Cutting an acyclic C₁₄H₁₆ non-Kekulé diradical into fragments: lower bounds in the extended Hubbard model

The molecule is C₁₄H₁₆, with the SMILES [CH2]C(=C)C(=CC=C)C(=CC=C)C([CH2])=C. Its 14 carbons, numbered in that order, have one π orbital each, and the 13 bonds are 1–2–3, 4–5–6–7, 8–9–10–11, 12–13, 2–4, 4–8, 8–12 and 12–14. The Hamiltonian is H = −t Σ hᵢⱼ + U Σ nᵢ↑nᵢ↓ + V Σ (nᵢ − 1)(nⱼ − 1), where hᵢⱼ = Σσ (c†ᵢσ cⱼσ + h.c.) hops along a bond. Here t = 1, U = 3 and V = 0.5 on the bonds, so energies are in units of t.

We bound E₀, the lowest energy of this finite lattice model with 14 π electrons, using interacting pieces of at most six atoms.

Bounds are rounded outwards (lower ones down, upper ones up). Gaps and percentages come from the printed numbers.

From above, the best determinant found, which breaks spin symmetry with |n↑ − n↓| up to 0.78, gives −8.452 and a matrix-product state of bond dimension 200 gives E₀ ≤ −9.459, with a hopping energy of −14.1. For a lower bound, put xᵢ = nᵢ − 1 and qᵢ = xᵢ²/2. Since Σxᵢ = 0, the on-site terms equal 3Σqᵢ. If H is cut into pieces, E₀ is at least the sum of their lowest eigenvalues, each taken over all electron numbers N and spins S (Anderson's bound).

Start with the stars (an atom and its neighbours). A piece that lies inside a larger one is dropped. Each term is shared equally among those of the eight pieces that contain it. Like pieces share a row.

piece | how many | N, S | energy ≥
−(h₁₂ + h₂₃) − (1/2)h₂₄ + 3(q₁ + q₃) + (3/2)q₂ + (3/4)q₄ + (1/2)(x₁x₂ + x₂x₃) + (1/4)x₂x₄ | 2 | 4, 1 | −2.04342
−(1/2)(h₂₄ + h₄₅ + h₄₈) + (3/2)q₂ + (3/4)(q₄ + q₈) + q₅ + (1/4)(x₂x₄ + x₄x₅ + x₄x₈) | 2 | 4, 1 | −1.30512
−(1/2)(h₄₅ + h₅₆) + (3/4)q₄ + q₅ + (3/2)q₆ + (1/4)(x₄x₅ + x₅x₆) | 2 | 3, 1/2 | −0.98114
−(1/2)h₅₆ − h₆₇ + q₅ + (3/2)q₆ + 3q₇ + (1/4)x₅x₆ + (1/2)x₆x₇ | 2 | 3, 1/2 | −1.47665

So E₀ ≥ −2×2.04342 − 2×1.30512 − 2×0.98114 − 2×1.47665 = −11.61266. The pieces' ground states disagree: ⟨h₄₅⟩ is 1.13 in {2, 4, 5, 8} but 1.51 in {4, 5, 6} (the symmetry-averaged trial state has 1.30), and ⟨q₄⟩ is 0.046 in {1, 2, 3, 4} but 0.213 in {2, 4, 5, 8} (the trial state has 0.163). Moving a little of a term to the piece where it contributes the higher energy raises the sum.

The next table tunes the shares, then adds a free-electron piece that spans the whole graph (its minimum is −Σ|one-electron levels|), and then lets overlapping pieces trade terms Sᵢ·Sⱼ, xᵢxⱼ and longer hops that cancel in the sum.

pieces | how many | atoms in each | equal | tuned | free piece | trades | gap/hopping energy | seconds
bonds | 13 | 2 | −19.900 | −19.742 | −13.908 | −13.908 | 32% | 0.6
stars | 8 | 3–4 | −11.613 | −10.306 | −10.306 | −10.277 | 5.8% | 0.9
connected triples | 16 | 3 | −13.209 | −12.108 | −11.528 | −11.489 | 14% | 1.4
connected sets of four | 22 | 4 | −13.929 | −10.121 | −10.121 | −10.073 | 4.4% | 5.2
bonds with all their neighbours | 7 | 4–6 | −12.008 | −9.983 | −9.983 | −9.887 | 3.0% | 12

For the bonds with all their neighbours, the three steps remove 79%, 0% and 4% of the equal shares' gap.

Here is a whole certificate on the bonds with all their neighbours, with the shares from the column “tuned” rounded. Two pieces are left with no terms. Copies are images under the symmetries of H. A piece's slack is its mean in the symmetry-averaged trial state less its bound.

piece | copies | N, S | energy ≥ | slack
−(h₁₂ + h₂₃) − 0.9h₂₄ − 0.45h₄₅ − 0.3h₄₈ + 3(q₁ + q₂ + q₃) + 2.4q₄ + 0.2q₅ − 0.05q₈ + 0.5(x₁x₂ + x₂x₃) + 0.4x₂x₄ + 0.25x₄x₅ + 0.2x₄x₈ | 2 | 5, 1/2 or 7, 1/2 | −2.643 | 0.121
−0.1(h₂₄ + h₈,₁₂) − 0.2(h₄₅ + h₈₉) − 0.4h₄₈ + 1.15(q₄ + q₈) + 0.2(q₅ + q₉) + 0.1(x₂x₄ + x₄x₈ + x₈x₁₂) + 0.15(x₄x₅ + x₈x₉) | 1 | 6, 0 | −0.733 | 0.123
−0.35h₄₅ − (h₅₆ + h₆₇) − 0.5q₄ + 2.6q₅ + 3(q₆ + q₇) + 0.1x₄x₅ + 0.5(x₅x₆ + x₆x₇) | 2 | 4, 0 | −1.993 | 0.090

So E₀ ≥ −2×2.643 − 0.733 − 2×1.993 = −10.005. The slacks of all copies add up to 0.545, which is this certificate's gap up to rounding, and 44% of that lies in the piece on {1, 2, 3, 4, 5, 8} and its image. The best entry in the table of all the cuts gives −9.887 ≤ E₀ ≤ −9.459.